The mixture A₅B₂ in a two-dimensional trap, with Coulomb forces

Five bosons A of mass 1 and two bosons B of mass 6 move in ℝ², each with p²/2m + ½mx² (ħ = ω = 1). A pair at distance r has V = 0.9/r for AA, V = 0.3/r for AB and V = 0.1/r for BB. E is the ground-state energy.

Bounds, including those on the pairs' levels, are rounded outwards (lower ones down, upper ones up). The gap and its percentage come from the printed numbers.

The total mass is 5 + 12 = 17. Post's identity makes H − 1 a sum of pair terms ½wp² + ½kr² + V, with k = mm′/17 and w = (m + m′)²/(17mm′). Bazley's projection certifies their levels.
pair | number | k | w | √(wk) | first order | level ≥
AA | 10 | 1/17 | 4/17 | 0.1176 | 0.1176 + 1.1280 | 0.6444
AB | 10 | 6/17 | 49/102 | 0.4118 | 0.4118 + 0.4923 | 0.8072
BB | 1 | 36/17 | 4/17 | 0.7059 | 0.7059 + 0.3070 | 0.9859
So E ≥ 1 + 10 × 0.6444 + 10 × 0.8072 + 0.9859 = 16.5019.

The internal kinetic energy of A₅ and B₂ can be reshared, since any normalized mix of pᵢ − P/N, pⱼ − P′/N′ and two species' relative momentum is conjugate to r, with P and P′ their total momenta. A share s from N bosons of total mass M gives like pairs w = 4s/M, and n unlike pairs √w = Σ√(s(N − 1)²/Mn) + √((M + M′)²/17MM′n). A gives 0.33 (was 5/17) to AA and 0.67 (was 12/17) to AB; B gives 0.25 (was 5/17) to AB and 0.75 (was 12/17) to BB (0.62 s to optimize).
pair | w, rounded down | √(wk) | first order | level ≥
AA | 0.33 × 4/5 ≥ 0.26400 | 0.1246 | 0.1246 + 1.0960 | 0.6503
AB | [√(0.67 × 8/25) + √(0.25 × 1/120) + √(17/600)]² ≥ 0.45833 | 0.4022 | 0.4022 + 0.4981 | 0.7998
BB | 0.75 × 1/3 ≥ 0.25000 | 0.7276 | 0.7276 + 0.3024 | 1.0044
Now E ≥ 1 + 10 × 0.6503 + 10 × 0.7998 + 1.0044 = 16.5054.

From above take exp(−½Σar²), with a = −0.041 for AA, 0.285 for AB and 1.74 for BB. A pair has ⟨r²⟩ = R and ⟨1/r⟩ = √(π/R), where R is its resistance in a network of conductances a. Modes within A have stiffness −5 × 0.041 + 2 × 0.285 = 0.365 and within B have stiffness 5 × 0.285 + 2 × 1.74 = 4.905. Energies are rounded up.
pair | R | (1/2)a(1/m + 1/m′) | (1/2)kR | ⟨V⟩ | all such pairs
AA | 2/0.365 ≈ 5.4795 | −0.0410 | 0.1612 | 0.6815 | 8.0170
AB | (4/5)/0.365 + (1/2)/4.905 + 1/2.850 ≈ 2.6446 | 0.1663 | 0.4667 | 0.3270 | 9.6000
BB | 2/4.905 ≈ 0.40775 | 0.2900 | 0.4318 | 0.2776 | 0.9994
With the centre of mass, E ≤ 19.6164.

So 16.5054 ≤ E ≤ 19.6164. The gap 3.1110 is 30% of the trial state's Σ|⟨V⟩| = 10.4, and resharing gained little. Gaussians of the unrounded widths overshoot the reshared levels by totals of 2.1649 for AA, 0.8055 for AB and 0.0116 for BB, leaving 0.1290 for the trial state's extra kinetic energy and rounding.

Scaling every V gives:
V for AB | A's share to AB | Post | reshared | upper
0.06/r | 0.76 | 9.642 | 9.650 | 10.063
1.2/r | 0.69 | 32.795 | 32.796 | 44.026